Ground-state bootstrap of a circuit of five Josephson junctions on four islands

Superconducting islands 1, 2, 3 and 4 and the ground, 0, are joined by the junctions 1–0, 1–2 (flux phase π), 1–4, 2–0 and 2–3. A junction of the default area, 1, has capacitance C and Josephson energy 10, in units of e²/2C. A further capacitance C joins each of 1–2, 2–3 and 3–4. H = 4nᵀc⁻¹n + V, where c is the capacitance matrix in units of C, nⱼ = −i ∂/∂φⱼ counts Cooper pairs, with no cut-off, and
  V = −10 cos φ₁ − 10 cos φ₂ − 10 cos(φ₁ − φ₄) + 10 cos(φ₁ − φ₂) − 10 cos(φ₂ − φ₃).
Bound the ground energy E₀ on both sides.

Bounds, including derived ones, are rounded outwards (lower ones down, upper ones up). Gaps and growth factors come from the printed numbers.

Here c = [4, −2, 0, −1; −2, 5, −2, 0; 0, −2, 3, −1; −1, 0, −1, 2], so the charging energy is (68n₁² + 96n₁n₂ + 104n₁n₃ + 120n₁n₄ + 68n₂² + 128n₂n₃ + 112n₂n₄ + 108n₃² + 160n₃n₄ + 128n₄²)/29. The ground state is invariant under (φ₁, φ₂, φ₃, φ₄) → (−φ₁, −φ₂, −φ₃, −φ₄). For an angle θ, write i[H, θ] = 2κm with [θ, m] = i, and V′ = i[m, V]. The stationarity of m sin tθ is the recursion 2κt⟨m cos tθ m⟩ = ⟨V′ sin tθ⟩ − ½κt³⟨cos tθ⟩. For instance, at t = 1:
  θ = φ₁: κ = 68/29, m = (17n₁ + 12n₂ + 13n₃ + 15n₄)/17, V′ = (170 sin φ₁ + 120 sin φ₂ + 20 sin(φ₁ − φ₄) − 50 sin(φ₁ − φ₂) − 10 sin(φ₂ − φ₃))/17
    ⟨m cos θ m⟩ = (2465 − 578⟨cos φ₁⟩ − 725⟨cos φ₂⟩ + 290⟨cos φ₄⟩ − 2465⟨cos 2φ₁⟩ − 1740⟨cos(φ₁ + φ₂)⟩ + 1740⟨cos(φ₁ − φ₂)⟩ − 290⟨cos(2φ₁ − φ₄)⟩ + 725⟨cos(2φ₁ − φ₂)⟩ + 145⟨cos(φ₁ + φ₂ − φ₃)⟩ − 145⟨cos(φ₁ − φ₂ + φ₃)⟩)/2312
  θ = φ₁ − φ₄: κ = 76/29, m = (2n₁ − 2n₂ − 7n₃ − 17n₄)/19, V′ = (20 sin φ₁ − 20 sin φ₂ + 190 sin(φ₁ − φ₄) − 40 sin(φ₁ − φ₂) + 50 sin(φ₂ − φ₃))/19
    ⟨m cos θ m⟩ = (2755 + 290⟨cos φ₄⟩ − 722⟨cos(φ₁ − φ₄)⟩ − 580⟨cos(φ₂ − φ₄)⟩ − 290⟨cos(2φ₁ − φ₄)⟩ + 290⟨cos(φ₁ + φ₂ − φ₄)⟩ − 290⟨cos(φ₁ − φ₂ − φ₄)⟩ − 2755⟨cos(2φ₁ − 2φ₄)⟩ + 580⟨cos(2φ₁ − φ₂ − φ₄)⟩ − 725⟨cos(φ₁ + φ₂ − φ₃ − φ₄)⟩ + 725⟨cos(φ₁ − φ₂ + φ₃ − φ₄)⟩)/2888

For a real periodic F, H is the local energy ε = (H exp F)/exp F plus a positive form in the operators ∂ⱼ − ∂ⱼF. Take
  F = 1.3 cos φ₁ + 1.3 cos φ₂ + 1.1 cos(φ₁ − φ₄) − 1.3 cos(φ₁ − φ₂) + 1.4 cos(φ₂ − φ₃)
  ∂₁F = −1.3 sin φ₁ − 1.1 sin(φ₁ − φ₄) + 1.3 sin(φ₁ − φ₂)
  ∂₂F = −1.3 sin φ₂ − 1.3 sin(φ₁ − φ₂) − 1.4 sin(φ₂ − φ₃)
  ∂₃F = 1.4 sin(φ₂ − φ₃)
  ∂₄F = 1.1 sin(φ₁ − φ₄)
  ε = (−12087 − 8390 cos φ₁ − 8390 cos φ₂ − 364 cos φ₃ − 572 cos φ₄ + 2873 cos 2φ₁ + 4056 cos(φ₁ + φ₂) − 10320 cos(φ₁ − φ₄) + 728 cos(φ₁ − φ₃) + 7844 cos(φ₁ − φ₂) + 2873 cos 2φ₂ + 1144 cos(φ₂ − φ₄) − 11140 cos(φ₂ − φ₃) + 572 cos(2φ₁ − φ₄) − 1690 cos(2φ₁ − φ₂) − 572 cos(φ₁ + φ₂ − φ₄) − 364 cos(φ₁ + φ₂ − φ₃) + 364 cos(φ₁ − φ₂ + φ₃) + 572 cos(φ₁ − φ₂ − φ₄) − 1690 cos(φ₁ − 2φ₂) + 364 cos(2φ₂ − φ₃) + 2299 cos(2φ₁ − 2φ₄) − 1144 cos(2φ₁ − φ₂ − φ₄) + 1690 cos(2φ₁ − 2φ₂) + 1540 cos(φ₁ + φ₂ − φ₃ − φ₄) − 1540 cos(φ₁ − φ₂ + φ₃ − φ₄) − 728 cos(φ₁ − 2φ₂ + φ₃) + 2352 cos(2φ₂ − 2φ₃))/1450
A sum of squares proves ε ≥ −26.4, so E₀ ≥ −26.4.

At level L, an operator O combines products of up to L of V's exponentials, and of up to L − 1 with one nⱼ. Every state has ⟨O†O⟩ ≥ 0, and the ground state is stationary and has ⟨O†[H, O]⟩ ≥ 0 too. The least and greatest ⟨H⟩ that they allow bound E₀, by exactly checked semidefinite duals. The gap is from the lower bound to the best trial energy, relative to the zero-point energy, E₀ − min V ≈ 10.9.

L | operators | lower, from ⟨O†O⟩ alone | lower | upper | gap | seconds
1 | 15 | −25.96 | −25.49 | none | 0.13 | 0.2
2 | 99 | −24.25 | −24.122 | −21.61 | 0.0041 | 92

Trial states give E₀ ≤ −17.92 (a product state) and E₀ ≤ −24.077 (all |nⱼ| ≤ 9). With constraints left out at level 2:

restriction | lower | distance from the best trial energy grows by
no product of two exponentials | −24.33 | ×5.6
no new operator uses φ₁ − φ₄ | −24.36 | ×6.3
no new operator uses φ₂ − φ₃ | −24.28 | ×4.5

The constraints bound other means too. The last two columns are uncertified.

mean of | certified at level 2, with ⟨H⟩ ≤ the trial energy | an optimum of ⟨O†O⟩ ≥ 0 at level 1 | product state
cos φ₁ | [0.27, 0.42] | 0.40 | 0.50
cos(φ₁ − φ₂) | [−0.553, −0.463] | −0.51 | −0.25

With a flux phase of 0 on junction 1–2 instead, level 2 and a trial state put E₀ in [−36.5678, −36.5603], lower by at least 12.4. The harmonic approximation min V + ½Σω, with min V ≈ −35 and ω ≈ 3.70, 5.64, 6.32, 7.79, gives −23.275, which is provably too high.